The vorticity at which a superconducting ring nucleates in a non-uniform field

The linearized Ginzburg–Landau operator H = (−i∇ − A)² acts on the continuum ring 1/3 < r < 1, with ∂ψ/∂r = 0 at r = 1/3 and ∂ψ/∂r = −2ψ at r = 1. The field is B = −4 + 8r², in the hole too, plus a line of 0.25 flux quanta at the centre, so A_φ = 0.25/r − 2r + 2r³. Which angular factor e^(imφ) has the lowest level E, and what is E?

Bounds are rounded outwards (lower ones down, upper ones up). Gaps come from the printed numbers.

The enclosed flux is Φ = 0.25 − 2r² + 2r⁴ quanta, and sector m has the potential (m − Φ)²/r². Since −0.25 ≤ Φ ≤ 0.25, any m < −1 or m > 1 has a higher potential everywhere than the nearer of those two, and can't be lowest. Put r = 1/3 + (2/3)x and call the radial function f(x). For f > 0 obeying the boundary conditions, a sector's lowest level lies within the range of Hf/f (Barta). When its numerator and denominator are expanded in x^j(1 − x)^(n − j), with n the larger degree, Hf/f is a weighted mean of the ratios of their coefficients. Numerical solutions suggest separating the sectors at 4.5.

m = 0: Hf = [−(26244 + 104976x + 104976x²)f″ − (52488 + 104976x)f′ + (289 − 7616x + 46912x² + 51712x³ − 101120x⁴ − 106496x⁵ + 40960x⁶ + 65536x⁷ + 16384x⁸)f]/(11664 + 46656x + 46656x²), with f′(1) = −(4/3)f(1) and f′(0) = 0.
  f = 6 − 5x² + 2x³, f′ = −10x + 6x²,
  Hf/f = (264174 + 1214016x + 804907x² − 1540638x³ − 856512x⁴ − 803712x⁵ + 854784x⁶ + 723456x⁷ − 319488x⁸ − 245760x⁹ + 49152x¹⁰ + 32768x¹¹)/(69984 + 279936x + 221616x² − 209952x³ − 139968x⁴ + 93312x⁵).
The ratios are 264174/69984 ≈ 3.77, 4119930/1049760 ≈ 3.92, 27474637/6870096 ≈ 4.00, 103922955/25929072 ≈ 4.01, 248654376/62845632 ≈ 3.96, 394666776/102969792 ≈ 3.83, 421168734/116663328 ≈ 3.61, 298658178/91609056 ≈ 3.26, 135677106/48965472 ≈ 2.77, 36640998/17006112 ≈ 2.15, 4914189/3464208 ≈ 1.42, 177147/314928 ≈ 0.56, all below 4.5.

m = −1: Hf = [−(26244 + 104976x + 104976x²)f″ − (52488 + 104976x)f′ + (116281 − 152768x − 15296x² + 217600x³ − 18176x⁴ − 106496x⁵ + 40960x⁶ + 65536x⁷ + 16384x⁸)f]/(11664 + 46656x + 46656x²).
  f = 5 − x² − 2x³ + x⁴, f′ = −2x − 6x² + 4x³,
  Hf/f = (633893 − 133984x + 1486855x² + 1428110x³ − 1333383x⁴ − 872256x⁵ − 227520x⁶ + 688128x⁷ + 235776x⁸ − 253952x⁹ − 106496x¹⁰ + 32768x¹¹ + 16384x¹²)/(58320 + 233280x + 221616x² − 69984x³ − 128304x⁴ − 46656x⁵ + 46656x⁶).
The ratios are 633893/58320 ≈ 10.87, 7472732/933120 ≈ 8.01, 41849969/6636816 ≈ 6.31, 148384000/27806976 ≈ 5.34, 370097757/76574160 ≈ 4.83, 676123776/146173248 ≈ 4.63, 912349278/198451296 ≈ 4.60, 901108152/193109184 ≈ 4.67, 638141571/133657776 ≈ 4.77, 313554564/64152000 ≈ 4.89, 101150937/20260368 ≈ 4.99, 19158120/3779136 ≈ 5.07, 1594323/314928 ≈ 5.06, all above 4.5.

m = 1: Hf = [−(26244 + 104976x + 104976x²)f″ − (52488 + 104976x)f′ + (94249 + 137536x + 109120x² − 114176x³ − 184064x⁴ − 106496x⁵ + 40960x⁶ + 65536x⁷ + 16384x⁸)f]/(11664 + 46656x + 46656x²).
  f = 5 − 2x², f′ = −4x,
  Hf/f = (576221 + 1317536x + 1196910x² − 845952x³ − 1138560x⁴ − 304128x⁵ + 572928x⁶ + 540672x⁷ − 131072x⁹ − 32768x¹⁰)/(58320 + 233280x + 209952x² − 93312x³ − 93312x⁴).
The ratios are 576221/58320 ≈ 9.88, 7079746/816480 ≈ 8.67, 38984679/4933872 ≈ 7.90, 125307144/16982784 ≈ 7.38, 258132690/36974880 ≈ 6.98, 353343708/53327808 ≈ 6.63, 323165214/51671520 ≈ 6.25, 194258088/33219072 ≈ 5.85, 74049633/13541904 ≈ 5.47, 16704306/3149280 ≈ 5.30, 1751787/314928 ≈ 5.56, all above 4.5.

So the ground state has m = 0. Polynomials fitted to flatten Hf/f about the numerical energies, checked exactly, for it and for m = −1, which lies about 2.22 higher:
degree | E ≥ | E ≤ | m = −1 level ≥ | ≤ | E's gap/splitting | seconds
3 | 2.78 | 3.32 | 4.0 | 10.7 | 0.24 | 0.01
4 | 3.05 | 3.29 | 4.2 | 6.9 | 0.11 | 0.02
6 | 3.168 | 3.181 | 5.21 | 5.60 | 0.0059 | 0.02
8 | 3.1746 | 3.1758 | 5.367 | 5.418 | 5.4e-4 | 0.03
11 | 3.175175 | 3.175202 | 5.3907 | 5.3927 | 1.2e-5 | 0.04
15 | 3.17518824 | 3.17518840 | 5.391676 | 5.391695 | 7.2e-8 | 0.07

The candidate sectors' lowest levels are about 5.392 (m = −1), 3.175 (m = 0) and 6.653 (m = 1).

The lowest sector as B is scaled, with the flux line fixed:
factor | m | lower | upper
0.3 | 0 | 3.1711 | 3.1712
0.55 | 0 | 3.1262 | 3.1263
0.85 | 0 | 3.1403 | 3.1404
1 | 0 | 3.1751 | 3.1752
1.1 | 0 | 3.2087 | 3.2088
So E is lower at factor 0.55 than at 0.3, although the field is stronger.